SU(4) electrons at fillings 1/3, 3/5 and 5/3 of graphene's N = 2 Landau level, above a metal gate

Electrons with four degenerate flavours on the infinite plane are confined to graphene's N = 2 Landau level, with ν particles per flux quantum. Lengths are in magnetic lengths ℓ, and energies in e²/ℓ. A metal plane at distance 4 gives each charge an opposite image. The pair potential is v(r) = 1/r − 1/√(r² + 64), with transform v̂(k) = 2π(1 − exp(−8k))/k. The level's form factor is F = 1 − (3/4)x + (1/16)x², with x = k². We bound ε, the least interaction energy per particle less the uniform mean field, over all flavour states, in this projected model.

Bounds are rounded outwards: lower ones and their terms down, and upper ones (the trial states' energies) up. Gaps and percentages come from the printed numbers.

The guiding centres Rⱼ have a structure factor s = ⟨|Σⱼ exp(ik·Rⱼ)|²⟩/N ≥ 0, averaged over angles and without the mean density's peak. Write x = k² and [f] = ∫s f exp(−x/2) dx. A particle has on average aₘ = 2ν − 2(−1)ᵐ + [Lₘ] ≥ 0 partners of relative angular momentum m, with Laguerre's Lₘ(x). Swapping a pair's flavours gives −(−1)ᵐ, so the SU(4) generators' structure factor, also nonnegative, has moments [Lₘ]′ = 15/2 − (5/4)aₘ for even m and −15/2 + (3/4)aₘ for odd m. With U = (1 − (3/4)x + (1/16)x²)² v̂/(4π), ε = ε₀ + [U]/2, where ε₀ = −½∫U exp(−x/2) dx = −0.29587, rounded down. Since s ≥ 0, any W ≤ U has [W] ≤ [U], and any Y ≥ 0 has [Y] ≥ 0. A certificate is a W whose moment the constraints bound from below. Interval arithmetic proves each inequality for all x > 0.

ν = 1/3.
W = 0.069875L₀ + 0.0453L₂ + 0.04L₃ + 0.0205L₄ + 0.0028L₅ = 0.178475 − 0.3066x + 0.3163x²/2 − 0.15x³/6 + 0.0345x⁴/24 − 0.0028x⁵/120 ≤ U
Y = 0.0001L₀ ≥ 0

x | 0.5 | 1 | 1.7 | 2.5 | 4 | 7 | 9.5 | 16.3
U | 0.2892 | 0.0488 | 0.0034 | 0.0742 | 0.2500 | 0.2665 | 0.0381 | 3.585
W | 0.0617 | 0.0064 | 0.0032 | 0.0637 | 0.2266 | 0.2659 | 0.0075 | 3.558
Y | 0.0001 | 0.0001 | 0.0001 | 0.0001 | 0.0001 | 0.0001 | 0.0001 | 0.0001

So [W] − [Y]′ = 0.185 − 0.35695ν + 0.07a₀ + 0.0453a₂ + 0.04a₃ + 0.0205a₄ + 0.0028a₅, and ε ≥ −0.29587 + 0.03300 = −0.26287.

ν = 3/5. No short certificate was found that gains much.

ν = 5/3. No short certificate was found that gains much.

Upper bounds come from Hartree–Fock states with full flavours and one partly filled. Uniform occupation f of a flavour gives its particles fε₀. Two crystals that converged poorly are left out.

State | ν = 1/3 | ν = 3/5 | ν = 5/3
uniform occupation | −0.0986 | −0.177 | −0.2564
stripes | −0.2129 (period 5.5) | −0.249 (period 5.6) | −0.2792 (period 5.5)
triangular Wigner crystal | −0.2068 | −0.236 (of holes) | −0.2780 (of holes)
triangular crystal of 2-particle bubbles | −0.2278 | −0.254 (of holes) | −0.2822 (of holes)
triangular crystal of 3-particle bubbles | −0.2019 | −0.247 (of holes) | −0.2770 (of holes)
triangular crystal of 4-particle bubbles | – | −0.232 (of holes) | –

Optimized lower bounds follow, first from the pair constraints up to a given m, and last with one group of them left out.

Constraints | ν = 1/3 | ν = 3/5 | ν = 5/3 | Time
s ≥ 0 alone | −0.2959 | −0.296 | −0.2959 | –
m ≤ 1 | −0.2959 | −0.296 | −0.2959 | 0.05 s
m ≤ 3 | −0.2848 | −0.296 | −0.2959 | 0.06 s
m ≤ 5 | −0.2623 | −0.296 | −0.2959 | 0.08 s
m ≤ 7 | −0.2623 | −0.296 | −0.2959 | 0.1 s
m ≤ 11 | −0.2621 | −0.296 | −0.2959 | 0.2 s
m ≤ 15 | −0.2621 | −0.296 | −0.2959 | 0.3 s
m ≤ 19 | −0.2621 | −0.296 | −0.2959 | 0.3 s
m ≤ 18 without aₘ ≥ 0 | −0.2959 | −0.296 | −0.2959 | –
m ≤ 19 without the flavour channel | −0.2621 | −0.296 | −0.2959 | –

With gaps relative to the best trial energy:
At ν = 1/3, −0.2621 ≤ ε ≤ −0.2278 (15%); at maximal polarization, the pair constraints of the one partly filled flavour give ε ≥ −0.2611.
At ν = 3/5, −0.296 ≤ ε ≤ −0.254 (17%); at maximal polarization, the pair constraints of the one partly filled flavour give ε ≥ −0.280.
At ν = 5/3, −0.2959 ≤ ε ≤ −0.2822 (4.9%); at maximal polarization, the pair constraints of the one partly filled flavour give ε ≥ −0.2890.

The first amplitudes at the relaxations' optima are uncertified, and 0 means under 0.0005. They're left out for ν = 3/5 and ν = 5/3.

m | 0 | 1 | 2 | 3 | 4 | 5 | 6 | 7
pseudopotential Vₘ | 0.429 | 0.286 | 0.283 | 0.237 | 0.184 | 0.139 | 0.115 | 0.0980
ν = 1/3: aₘ with pair constraints | 0 | 0.69 | 0 | 0 | 0 | 0 | 1.35 | 5.46
in the best trial state | 0 | 1.04 | 0 | 0.37 | 0 | 1.08 | 0 | 1.63